Band bottom of a hexagonal array of antidots with space group P3₁21

A particle in the infinite continuum has H = −∇²/(4π²) + V. The cell is spanned by two unit vectors 120° apart and a perpendicular one of length 1.6. With centres in fractional coordinates, V = 1 in balls of radius 0.29 centred at (0, 0.4, 2/3), (0.4, 0, 1/3) and (0.6, 0.6, 0); and V = 0 elsewhere. Bound its least energy E₀.

Bounds are rounded outwards (lower ones down, upper ones up), and each term in a sum's upper bound is rounded up. Percentage widths come from the printed numbers.

The balls fill f = 3×(4π/3)×0.29³/(1.6×√3/2) ≈ 0.22118 of the cell. So ⟨V⟩ ≈ 0.22118, its variance is σ² ≈ 0.17226, and 0 ≤ E₀ ≤ 0.2212. Wave vectors are listed in the reciprocal basis, so exp(2πi G·r) is periodic for integers G = (h, j, l), and |G|² = (4/3)[h² + hj + j² + (75/256)l²]. The ground state is periodic, and every wave but the constant has kinetic energy t = |G|² ≥ 0.390625. Temple's bound is ⟨V⟩ − σ²/(0.390625 − ⟨V⟩) ≥ −0.80, no better than min V. Capping all those t at 0.390625 lowers H to 0.390625 + V minus 0.390625 times the projector on the constant. So E is a lower bound if 0.390625 + V − E is positive, with harmonic mean at least 0.390625. At E = 0.0651 that mean is 1/(0.22118/1.325525 + 0.77882/0.325525) ≈ 0.39072.

The Fourier coefficients are V(G) = V f F S, where F = 3(sin x − x cos x)/x³ at x = 2π|G| × radius, and S is the mean of exp(−2πi G·r) over the centres. Let w sum |V(G)|² over a set of equivalent G, so that by Parseval the w total σ². Among the first shells, it vanishes for (0, 0, 1) and (0, 0, 2). Off the constant, H ≥ t, so by the Schur complement any E below 0.390625 with Σ w/(t − E) ≤ ⟨V⟩ − E is a lower bound. Try E = 0.1408, with F and w calculated from unrounded values:

G | count | t | x | F | S | w | w/(t − 0.1408) ≤
(1, 0, 0) | 6 | 4/3 | 2.10 | 0.622 | −0.206 | 0.004817 | 0.00404
(1, 0, 1) | 6 | 331/192 | 2.39 | 0.533 | −0.471 + 0.816i | 0.07405 | 0.04678
(0, 1, 1) | 6 | 331/192 | 2.39 | 0.533 | −0.132 − 0.228i | 0.00580 | 0.00367
(1, 0, 2) | 6 | 139/48 | 3.10 | 0.316 | −0.132 − 0.228i | 0.002036 | 0.00074
(0, 1, 2) | 6 | 139/48 | 3.10 | 0.316 | −0.471 + 0.816i | 0.02601 | 0.00945
(0, 0, 3) | 2 | 225/64 | 3.42 | 0.227 | 1 | 0.00504 | 0.00150

The remaining 0.0545, or 32% of σ², has t ≥ 4 and adds at most 0.01413. The total, 0.08031, is under ⟨V⟩ − E ≥ 0.08038, so E₀ ≥ 0.1408, which beats 0.0651.

Now keep all waves below t = Λ, and write [g] for a function's matrix in them. Schur's bound subtracts ([V²] − [V]²)/(Λ − E) from [V]. Capping the kinetic energy at Λ replaces [V] by [1/(Λ + V − E)]⁻¹ − Λ + E, since a positive g is at least [1/g]⁻¹. Either way, E is a lower bound if t plus that matrix has no eigenvalue below E.

waves | Λ | Ritz (upper) | Schur | capped | width/(⟨V⟩ − E₀) | time
1 | 0.391 | 0.23 | −0.12 | 0.06 | 326% | 4 ms
23 | 2.90 | 0.178 | 0.155 | 0.158 | 38% | 6 ms
43 | 4.39 | 0.1710 | 0.1615 | 0.1628 | 16% | 11 ms
135 | 8.85 | 0.1704 | 0.1663 | 0.1666 | 7.3% | 58 ms
391 | 52/3 | 0.1692 | 0.1679 | 0.1679 | 2.5% | 0.8 s
989 | 31.1 | 0.16896 | 0.16844 | 0.16845 | 0.98% | 11 s

So 0.16845 ≤ E₀ ≤ 0.16896. The table's percentages take ⟨V⟩ − E₀ as 0.05222. From 135 waves on, the width falls about as Λ^−1.6. The Ritz state has kinetic energy 0.041, and 13% of its weight in the balls, which fill 22%.

Second-order perturbation theory has Σw/t ≈ 0.00361 + 0.04295 + 0.00336 + 0.00070 + 0.00898 + 0.00143, plus at most 0.01363. Its energy, in [0.1465, 0.1602], is provably too low.

At other strengths:

V scaled by | ⟨V⟩ | capped, one wave | E₀ from 391 waves
−1 | −0.2212 | −0.7281 | [−0.3030, −0.3010]
0.25 | 0.0553 | 0.0357 | [0.05137, 0.05147]
1 | 0.2212 | 0.0651 | [0.1679, 0.1692]
4 | 0.8847 | 0.0801 | [0.380, 0.391]